Freezing one spin at a time: a lower bound for an eight-site piece of the triangular lattice in the attractive Hubbard model

The sites, with one orbital each, lie on a triangular grid:

   1   2
 3   4   5   6
       7   8

The 13 nearest-neighbour bonds are 1–2, 3–4–5–6, 7–8, 1–3, 1–4, 2–4, 2–5, 4–7, 5–7, 5–8 and 6–8. The Hamiltonian is H = −t Σ hᵢⱼ + U Σ nᵢ↑nᵢ↓, where hᵢⱼ = Σσ (c†ᵢσ cⱼσ + h.c.) hops along a bond. Here t = 1 and U = −2, so energies are in units of t.

We bound E₀, the lowest energy of this finite lattice model with six electrons, from below using only 8×8 matrices.

Bounds are rounded outwards (lower ones down, upper ones up), unless marked “about”. Gaps and percentages come from the printed numbers.

The one-electron levels are −3.549, −1.956, −0.209, −0.182, 0.800, 1.338, 1.827 and 1.931, so six free electrons close a shell below a gap of 0.027. Minimizing the one-body part and the interaction separately gives about −17.43. From above, the best determinant found gives −14.098 and a Lanczos vector of spin 0 over 3136 determinants gives E₀ ≤ −14.460, a correlation energy of 0.362.

Every multiplet has a state with three electrons of each spin. Write H = H↑ + H↓, where H↑ has the up spins' one-body terms and half of the interaction. The down electrons don't move in H↑ (a Falicov–Kimball model), so its minimum is found by freezing them on three sites, lowering those by 1, and filling the lowest three levels. H↓ has the same minimum. There are 56 patterns, in 28 symmetry classes, and all were bounded in interval arithmetic in <0.01 s. These are the lowest eight and the highest two. A bond is cut if just one of its ends holds a frozen electron.

frozen on | equivalent patterns | bonds cut | moving electrons there | energy ≥
{1, 6, 7} | 2 | 8 | 1.88 | −7.4298
{2, 3, 5} | 2 | 8 | 1.83 | −7.3994
{2, 3, 4} | 2 | 6 | 1.72 | −7.3322
{1, 2, 3} | 2 | 4 | 1.73 | −7.3314
{2, 3, 7} | 2 | 8 | 1.79 | −7.3235
{2, 3, 6} | 2 | 7 | 1.78 | −7.3043
{1, 4, 6} | 2 | 8 | 1.76 | −7.2662
{1, 5, 6} | 2 | 8 | 1.79 | −7.2515
{2, 5, 6} | 2 | 6 | 1.49 | −7.0526
{1, 4, 5} | 2 | 9 | 1.62 | −7.0225

With {1, 6, 7} frozen, the filled levels are −3.860, −2.450 and −1.120, and the next is −0.276. Before rounding, the filled levels add up to the table's first energy, so E₀ ≥ 2×(−7.4298) = −14.8596. That closes 87% of the distance from −17.43 to the upper bound and leaves 110% of the correlation energy.

Nothing yet makes the frozen and the moving electrons share one density, as the two spins do at Sᶻ = 0 in any multiplet. Adding Σ wᵢ(nᵢ↑ − nᵢ↓) to H↑ and subtracting it from H↓ leaves H unchanged, and keeps the halves mirror images. A moving electron now pays wᵢ and a frozen one −wᵢ. The table gives mean densities per spin and site for the pattern above, each rounded on its own, and tuned values of w, with w₁ = 0.

equivalent sites | frozen | moving | trial state | w
1, 8 | 1/2 | 0.36 | 0.32 | 0
2, 7 | 1/2 | 0.42 | 0.42 | −0.19
3, 6 | 1/2 | 0.44 | 0.43 | −0.22
4, 5 | 0 | 0.28 | 0.33 | 0.03

lowest patterns now | bonds cut | filled levels' sum ≥ | Σw over the pattern | energy ≥
{2, 4, 5} | 7 | −7.4982 | −0.13 | −7.3682
{2, 3, 5} | 8 | −7.7460 | −0.38 | −7.3660
{1, 4, 6} | 8 | −7.5545 | −0.19 | −7.3645
{1, 6, 7} | 8 | −7.7726 | −0.41 | −7.3626
{1, 5, 6} | 8 | −7.5488 | −0.19 | −7.3588
{1, 5, 7} | 9 | −7.5076 | −0.16 | −7.3476

So E₀ ≥ 2×(−7.3682) = −14.7364, and the gap shrinks by 31%, to 76% of the correlation energy. For other U and electron numbers N the same steps give:

U | N | a lowest pattern at w = 0 | bonds cut | E₀ ≥ | with tuned w | E₀ ≤ (determinant)
−4 | 6 | {1, 6, 7} | 8 | −18.898 | −18.721 | −17.222
0.5 | 6 | {1, 6, 7} | 8 | −11.051 | −11.040 | −10.933
2 | 6 | {1, 6, 7} | 8 | −10.163 | −10.096 | −9.577
4 | 6 | {1, 6, 7} | 8 | −9.301 | −9.188 | −7.981
8 | 6 | {1, 6, 7} | 8 | −8.254 | −8.095 | −5.985
16 | 6 | {1, 6, 7} | 8 | −7.310 | −7.110 | −4.477
−2 | 2 | {4} | 5 | −7.667 | −7.519 | −7.435
−2 | 4 | {1, 5} | 8 | −12.518 | −12.356 | −12.086
−2 | 8 | {2, 3, 6, 7} | 10 | −17.216 | −16.640 | −16.232
−2 | 10 | {1, 2, 3, 6, 7} | 9 | −17.519 | −17.277 | −16.680
−2 | 12 | {1, 2, 3, 6, 7, 8} | 8 | −17.732 | −17.355 | −17.047